A one-dimensional cluster ABCD with contact forces

The real line holds one particle A of mass 1, one particle B of mass 9, one particle C of mass 1 and one particle D of mass 1. H = Σpᵢ²/2mᵢ + Σgᵢⱼδ(xᵢ − xⱼ) over six pairs (ħ = 1), where g(AB) = −3, g(AC) = −2, g(AD) = −3, g(BC) = 0, g(BD) = 2 and g(CD) = −3. Is ABCD stable, and where is the bottom E of its spectrum?

Decimal bounds, including those on the margin of stability, are rounded outwards (lower ones down, upper ones up). Percentages come from the printed bounds.

A pair of reduced mass μ has the cusp exp(−κ|x|), with κ = −μg: κ(AB) = 3 × 9/10 = 27/10, κ(AC) = 2 × 1/2 = 1, κ(AD) = 3 × 1/2 = 3/2, κ(BC) = 0 × 9/10 = 0, κ(BD) = −2 × 9/10 = −9/5 and κ(CD) = 3 × 1/2 = 3/2. So AB is bound at −½ × 27/10 × 3 = −81/20, AC is bound at −½ × 1 × 2 = −1, AD is bound at −½ × 3/2 × 3 = −9/4 and CD is bound at −½ × 3/2 × 3 = −9/4.

Hall–Post: the internal kinetic energy is the sum of the pairs' relative ones with weights (mᵢ + mⱼ)/12, and each weight divides that pair's energy. Dropping the BD repulsion leaves E ≥ −(81/20)/(5/6) − 1/(1/6) − (9/4)/(1/6) − (9/4)/(1/6) = −1893/50 = −37.8600.

Barta: E is at least the least Hψ/ψ of any positive ψ. The product ψ of the six cusps cancels every δ, and decays in each gap at the rate a = Σκ of the pairs spanning it. With vᵢ = −∂ᵢ ln ψ/mᵢ, the twelve orderings up to reflection have
ordering | a | v | Hψ/ψ = −Σ½mv² | probability, rounded to sum to 1
ABCD | 26/5, 7/10, 6/5 | −26/5, 1/2, −1/2, 6/5 | −1549/100 | 0.0775
ABDC | 26/5, 7/10, 5/2 | −26/5, 1/2, −9/5, 5/2 | −1939/100 | 0.0372
ACBD | 26/5, 57/10, 6/5 | −26/5, −1/2, 1/2, 6/5 | −1549/100 | 0.0095
ACDB | 26/5, 57/10, 9/10 | −26/5, −1/2, 24/5, 1/10 | −2521/100 | 0.0127
ADBC | 26/5, 17/5, 5/2 | −26/5, 9/5, 1/10, 5/2 | −1831/100 | 0.0076
ADCB | 26/5, 17/5, 9/10 | −26/5, 9/5, 5/2, 1/10 | −1831/100 | 0.0213
BACD | 9/10, 7/10, 6/5 | −1/10, 1/5, −1/2, 6/5 | −91/100 | 0.4477
BADC | 9/10, 7/10, 5/2 | −1/10, 1/5, −9/5, 5/2 | −481/100 | 0.2149
BCAD | 9/10, 17/5, 6/5 | −1/10, −5/2, 11/5, 6/5 | −631/100 | 0.0922
BDAC | 9/10, 57/10, 5/2 | −1/10, −24/5, 16/5, 5/2 | −1981/100 | 0.0264
CABD | 5/2, 57/10, 6/5 | −5/2, −16/5, 1/2, 6/5 | −1009/100 | 0.0198
CBAD | 5/2, 17/5, 6/5 | −5/2, −1/10, 11/5, 6/5 | −631/100 | 0.0332
The least value, in ACDB, proves E ≥ −2521/100 = −25.2100. The probabilities go as 1/Πa, and averaging with their unrounded values gives E ≤ −20251/3448 ≤ −5.8732.

The v need not be a gradient. Squaring ∂ᵢ + mᵢvᵢ proves E ≥ −max Σ½mv² whenever the separation speeds of two neighbours, before and after their exchange, add up to at least −2g: 6 for AB, 4 for AC, 6 for AD, 0 for BC, −4 for BD and 6 for CD. The optimum rounds to this, with v reversed and negated in mirror images.
ordering | v | Σ½mv²
ABCD | −4.07, 0.33, −0.9, 2.02 | 11.2177
ABDC | −4.01, 0.41, −1.37, 1.71 | 11.197
ACBD | −4.37, −0.67, 0.56, 0 | 11.1841
ACDB | −3.33, −0.02, 3.36, 0 | 11.18945
ADBC | −3.45, 2.1, −0.12, 2.44 | 11.19785
ADCB | −3.88, 0.07, 2.69, 0.13 | 11.22375
BACD | −0.64, 0.96, 0.61, 4.17 | 11.1845
BADC | −0.7, 0.88, 1.46, 3.9 | 11.263
BCAD | −0.17, −3.06, 1.29, 3.34 | 11.2217
BDAC | −0.01, −3.8, 1.62, 2.31 | 11.2007
CABD | −3.2, −2.9, 0.63, 0.42 | 11.19925
CBAD | −3.1, −0.21, 2.26, 2.71 | 11.2293
In ABDC, for instance, AB has 4.42 + 1.58 = 6 with BADC, BD has −1.78 − 2.22 = −4 with ADBC and DC has 3.08 + 2.92 = 6 with ABCD. Hence E ≥ −11.263.

For an upper bound, let the rate in a gap depend freely on the two groups that it separates: a = 4.4 for A–BCD, 2.8 for B–ACD, 2.8 for C–ABD, 2.5 for D–ABC, 2.4 for AB–CD, 5.6 for AC–BD and 4.4 for AD–BC.
ordering | probability, rounded to sum to 1 | v | Σ½mv² | contacts Σga
ABCD | 0.1037 | −4.4, 2/9, −0.1, 2.5 | 13.03 | −13.2 − 7.5 = −20.7
ABDC | 0.0926 | −4.4, 2/9, −0.4, 2.8 | 13.90 | −13.2 + 4.8 − 8.4 = −16.8
ACBD | 0.0445 | −4.4, −1.2, 31/90, 2.5 | 14.06 | −8.8 + 5 = −3.8
ACDB | 0.0397 | −4.4, −1.2, 2.8, 14/45 | 14.76 | −8.8 − 16.8 + 5.6 = −20
ADBC | 0.0505 | −4.4, 0, 8/45, 2.8 | 13.74 | −13.2 + 8.8 = −4.4
ADCB | 0.0505 | −4.4, 0, 1.6, 14/45 | 11.40 | −13.2 − 13.2 = −26.4
BACD | 0.1630 | −14/45, 0.4, −0.1, 2.5 | 3.646 | −8.4 − 4.8 − 7.5 = −20.7
BADC | 0.1455 | −14/45, 0.4, −0.4, 2.8 | 4.516 | −8.4 − 7.2 − 8.4 = −24
BCAD | 0.0889 | −14/45, −1.6, 1.9, 2.5 | 6.646 | −8.8 − 7.5 = −16.3
BDAC | 0.0624 | −14/45, −2.8, 2.8, 2.8 | 12.20 | 5.6 − 16.8 − 5.6 = −16.8
CABD | 0.0698 | −2.8, −2.8, 31/90, 2.5 | 11.50 | −5.6 − 16.8 + 5 = −17.4
CBAD | 0.0889 | −2.8, −8/45, 1.9, 2.5 | 8.992 | −13.2 − 7.5 = −20.7
The unrounded entries give E ≤ −9.3151, and sums of 3, 8 and 24 such functions give −9.5202, −9.7143 and −9.8027 (1.2 s).

Against E ≤ −9.8027, relative gaps are 286% for Hall–Post, 157% for Barta and 14% for the unrounded v, whose bound is −11.2103 (30 ms). Dropping the BD repulsion lowers that to −12.729. Uncertified, the optimum's multipliers (and the trial state) give probability 0.089 (0.132) to BACD, 0.096 (0.125) to BADC and 0.126 (0.114) to ABCD, the trial state's three likeliest orderings, while ⟨δ⟩ is 2.68 (2.61) for AB, 1.70 (1.60) for AC, 1.89 (1.67) for AD, 0.75 (1.22) for BC, 0.13 (0.86) for BD and 1.86 (1.78) for CD.

The same bound on the fragments gives thresholds of at least −7.2074 for B + ACD, at least −6.3353 for C + ABD, −63/10 for AB + CD, at least −5.5678 for D + ABC, at least −2.2501 for A + BCD, −9/4 for AD + BC and −1 for AC + BD. So ABCD is stable, by at least 2.5953, or about 26% of |E|.